Ground state of 17 particles with the logarithmic repulsion −ln r in a 2D harmonic trap

17 identical classical particles move in 2 dimensions, each with the energy U = ρ²/2 at distance ρ from the centre. Each of the 136 pairs adds v = −ln r, with r the straight-line distance. Enclose the lowest energy E₀ over all configurations.

Bounds are rounded outwards (lower ones down, upper ones up). Gaps come from the printed bounds.

The tangent in r² at r = 4.13 gives v ≥ −0.91828 − 0.029314r² (rounded outwards). As Σ_pairs r² ≤ 17 Σρ², each particle is left with U − 0.498338ρ² ≥ 0, and E₀ ≥ −124.9. A regular 17-gon at ρ = 2.83 has the distances 1.04, 2.045, 2.98, 3.813, 4.517, 5.067, 5.444, 5.636. Unrounded, they give v = −0.039242, −0.71522, −1.0918, −1.3384, −1.5078, −1.6227, −1.6945, −1.7291, with U = 4.00445, so E₀ ≤ −97.48.

The best of 600 numerical descents (one mirror line), with its particles grouped by ρ, and with distances and energies from the unrounded positions:
particles | ρ | azimuths φ (°) | nearest r | ΣU | Σv within
1 | 0.017 | 180 | 1.744 | 0.0001 | 0
5 | 1.73 to 1.76 | 36 108 180 252 324 | 1.67 to 1.73 | 7.6204 | −9.5960
11 | 3.21 to 3.4 | 0 32 66 97 131 163 197 229 263 294 328 | 1.67 to 1.85 | 60.3794 | −79.0785
Pairs between rows add −2.7862 (1 with 2), −13.1732 (1 with 3), −65.9132 (2 with 3). The total, verified and rounded up, gives E₀ ≤ −102.547.

Let K(x, x′) = Σ_m K_m(ρ, ρ′) cos m(φ − φ′). If each K_m is a positive semidefinite form in a few functions of ρ, then Σ_ij K, with i = j included, is a sum of squares. Subtracting it and sharing the one-body terms among the pairs gives E₀ ≥ 136 min [v − 2K(x, x′) + W(x) + W(x′)] with W = [U − K(x, x)]/16. With functions adapted to the trial configuration above, a semidefinite program picks K at sampled positions, and the minimum is then bounded rigorously on small cells, and far out by the growth of U. Its dual, the relaxed optimum, is a pair distribution that no configuration need have. The table gives its (uncertified) particle count and mean ρ in zones cut midway between the rows above. Gaps are relative to 17a|v′(a)| = 17.0, with a = 1.73 the median nearest distance.
functions for m = 0, 1, … | relaxed optimum | lower bound | gap | seconds
3 2 1 1 | 1.69 at 0.14, 1.47 at 1.57, 13.84 at 3.07 | −107.00 | 26% | 4.6
4 2 2 2 1 1 | 1.24 at 0.61, 2.56 at 1.33, 13.2 at 3.09 | −104.00 | 8.5% | 6.8
5 4 3 3 2 2 1 1 1 1 | 0.28 at 0.33, 4.86 at 1.51, 11.86 at 3.22 | −102.737 | 1.1% | 6.2
7 5 5 4 4 4 3 3 2 2 2 1 1 1 | 0.63 at 0.24, 5.1 at 1.64, 11.27 at 3.29 | −102.582 | 0.21% | 9.9
9 8 7 7 6 6 5 5 4 4 4 3 3 2 2 2 1 1 1 | 0.59 at 0.01, 5.2 at 1.64, 11.21 at 3.3 | −102.562 | 0.088% | 16

A harmonic costs nothing on a thin ring where its own sum vanishes. On the trial's largest row, the unrounded angles give Σ_ij cos m(φ − φ′) = 0.001, 9×10⁻⁷, 1×10⁻⁷, 3×10⁻⁶, 0.15, 0.21, 0.0005, 2×10⁻⁶, 2×10⁻⁶, 0.1, 119.27, 0.2, 0.0003, 5×10⁻⁶ for m = 1 to 14. Of the best kernel's gap of 0.015 (with shares from unrounded values), 10% is the trial's Σ_ij K. Passing from sampled positions to whole cells loses 69%, and the rest is pairs above the minimum.

The number n of particles with ρ < 0.875 is 1 in the trial and 0.59 in the best kernel's relaxed optimum. Once n is fixed, pairs with two, one or no particles there can have separate minima. For n = 1 a new kernel gives 16 × (−0.752384) + 120 × (−0.754343) ≥ −102.560. One more kernel is made for n = 0 and one for n = 2 to 17 together (49 s in all), and each n takes the best bound from any kernel, the earlier ones included:
n | E, at least
0 | −102.559
1 | −102.560
2 | −102.477
3 | −102.366
4 to 17 | −102.241
Bounds above −102.547 rule out all but n = 0 and 1 for a ground state. In all, −102.560 ≤ E₀ ≤ −102.547, a gap of 0.076% against the tangent's 131%.